Lehmann's bounds on two ¹A₁ levels of BeH₆⁸⁺ (centred octahedron, R = 2.5 bohr)

Two electrons move in the continuum around fixed nuclei: Be and H(2) are the poles of a regular octahedron and H(3), H(4), H(5) and H(6) go round its equator, all at a distance R from H(1) at its centre, where R = 2.5. In atomic units Ĥ = h₁ + h₂ + 1/r₁₂, with h = −∇²/2 − 1/r_H(1) − 4/r_Be − 1/r_H(2) − 1/r_H(3) − 1/r_H(4) − 1/r_H(5) − 1/r_H(6). Energies omit the nuclear repulsion, 5·1/2.5 + 4/2.5 + 8·1/3.5355 + 4·4/3.5355 + 2·1/5 + 4/5 ≈ 11.588. The point group is C4v, with H(1) at (0, 0, −0.75), Be at (0, 0, 1.75), H(2) at (0, 0, −3.25) and H(3) at (2.50, 0, −0.75) and the others placed by symmetry. In the sector ¹A₁ (totally symmetric), the levels are E₀ ≤ E₁ ≤ …, with each multiplet counted once. Enclose the lowest few together.

Energy bounds are rounded outwards (lower ones and ρ down, upper ones up), and certified gaps are rounded up. The height above E₀ and its percentage come from the printed bounds.

The states of h below −2.17 are counted by the eigenvalues above 1 of its Birman–Schwinger kernel. Expanding that in 2695 Sturmians, with a bound on the rest, shows that eigenvalue number 23 is at most 0.995, so there are only 22: 8×a₁ + 5×e + 2×b₁ + 2×b₂. Gaussian orbitals |i⟩ approximate those, and 4×a₁ + 2×e more allow for correlation. Bounds on their residuals prove h ≥ Σ eᵢ|i⟩⟨i| − 2.17(1 − P), where P projects on all 30. These are the main ones used below, with their radius about the centre of charge, their mean inverse distance from each kind of centre (which shows where they sit) and their e:

orbital | √⟨r²⟩ | ⟨1/r_H(1)⟩ | ⟨1/r_Be⟩ | ⟨1/r_H(2)⟩ | ⟨1/r_H(3)⟩ | e
1a₁ | 1.79 | 0.40 | 4.00 | 0.20 | 0.28 | −9.736
2a₁ | 1.35 | 0.88 | 0.72 | 0.29 | 0.37 | −4.284
3a₁ | 1.75 | 0.91 | 0.68 | 0.37 | 0.37 | −3.600
4a₁ | 2.7 | 0.32 | 1.03 | 0.18 | 0.25 | −3.478
5a₁ | 2.6 | 0.64 | 0.37 | 0.29 | 0.45 | −2.990
6a₁ | 2.9 | 0.52 | 0.34 | 0.92 | 0.32 | −2.857
7a₁ | 3.0 | 0.43 | 0.49 | 0.24 | 0.32 | −2.336

Without repulsion a configuration has its bare energy, the sum of its e. A state with an electron outside P is only known to lie above −9.736 − 2.17 = −11.906, a ceiling on every bound from these orbitals. Bazley's projection restores part of the repulsion: by Cauchy–Schwarz, 1/r₁₂ is at least the operator that is (Q r₁₂ Q)⁻¹ on a set Q of configurations and 0 elsewhere, so that replacement lowers every level.

Alone in Q, a configuration is lifted by 1/⟨r₁₂⟩, which is less than its true ⟨1/r₁₂⟩, while the others stay at their bare energies. The lowest few are:

sector | configuration | bare | ⟨r₁₂⟩ | bare + 1/⟨r₁₂⟩ | ⟨1/r₁₂⟩
¹A₁ | (1a₁)² | −9.736 − 9.736 = −19.472 | 0.5471 | −17.64 | 2.50
¹A₁ | 1a₁ 2a₁ | −9.736 − 4.284 = −14.020 | 1.880 | −13.49 | 0.719
¹A₁ | 1a₁ 3a₁ | −9.736 − 3.600 = −13.336 | 2.379 | −12.92 | 0.669
¹A₁ | 1a₁ 4a₁ | −9.736 − 3.478 = −13.214 | 1.387 | −12.49 | 1.01
¹A₁ | 1a₁ 5a₁ | −9.736 − 2.990 = −12.726 | 3.182 | −12.41 | 0.365
¹A₁ | 1a₁ 6a₁ | −9.736 − 2.857 = −12.593 | 4.109 | −12.35 | 0.338
¹A₁ | 1a₁ 7a₁ | −9.736 − 2.336 = −12.072 | 2.792 | −11.71 | 0.480

That projection supplies a ρ ≤ Eₙ. Take the lowest n Ritz functions ψ of K correlated Gaussians, with upper bounds λ and residuals r = (Ĥ − λ)ψ. If their matrix of (Ĥ − x)(Ĥ − ρ) has k negative eigenvalues, then at least k levels lie between x and ρ, so Eₙ₋ₖ > x. That is Lehmann's bound. Even with half its kinetic energy, h is certified to stay above −24. So with T the electrons' kinetic energy and any s > 0, Ĥ + c ≥ (T + s)/2 for c = 48 + s/2. Dividing the product by Ĥ + c gives a weighted bound, in which (ρ + c)μ takes the place of ‖r‖² when x is near λ, for a certified μ ≥ 2⟨r|(T + s)⁻¹|r⟩. For comparison, "one by one" estimates the gap from applying that to single functions from the top down, each taking as its ρ the better of the result for the level above and Bazley's bound on it.

¹A₁ has 12·13/2 (a₁⊗a₁) + 7·8/2 (e⊗e) + 2·3/2 (b₁⊗b₁) + 2·3/2 (b₂⊗b₂) = 112 configurations. With Q made from the lowest orbitals:

orbitals | size of Q | E₀ ≥ | E₁ ≥ | E₂ ≥
1 | 1 | −17.645 | −14.020 | −13.336
2 | 3 | −17.634 | −13.483 | −13.336
4 | 4 | −17.631 | −13.481 | −13.336
5 | 7 | −17.614 | −13.466 | −13.214
8 | 13 | −17.588 | −13.464 | −12.801
11 | 25 | −17.582 | −13.462 | −12.784
17 | 35 | −17.581 | −13.462 | −12.784
22 | 57 | −17.569 | −13.458 | −12.766
26 | 82 | −17.526 | −13.455 | −12.763
30 | 112 | −17.361 | −13.444 | −12.721

Take n = 2, ρ = −12.721, s = 10 and c = 53. In brackets is each Ritz value's gap to its weighted lower bound, with both rounded outwards:

K | λ₀ | λ₁ | seconds
4 | −16.790 (19.192) | −13.127 (9.431) | 0.2
8 | −17.047 (3.998) | −13.343 (5.172) | 0.5
16 | −17.107 (0.358) | −13.409 (1.638) | 1.2
32 | −17.121 (0.039) | −13.427 (0.380) | 4.9
64 | −17.1230 (0.0050) | −13.431 (0.064) | 21
128 | −17.12321 (0.00042) | −13.4319 (0.0056) | 75

At K = 128, the certified gaps compare with the estimates from the matrix's diagonal alone:

level | ‖r‖²/(ρ − λ) | unweighted gap | μ(ρ + c)/(ρ − λ) | weighted gap | one by one
E₀ | 3.96/4.40221 ≈ 0.90 | 0.92 | 4.55×10⁻⁵·40.279/4.40221 ≈ 0.00042 | 0.00042 | 0.00049
E₁ | 2.20/0.7109 ≈ 3.1 | 3.1 | 9.70×10⁻⁵·40.279/0.7109 ≈ 0.0055 | 0.0056 | 0.0055

level | leading configurations (uncertified) | best enclosure | height above E₀
E₀ | (1a₁)² 98% | [−17.12363, −17.12321] | —
E₁ | 1a₁ 2a₁ 86%, 1a₁ 3a₁ 13% | [−13.4375, −13.4319] | [3.68571, 3.69173] (±0.082%)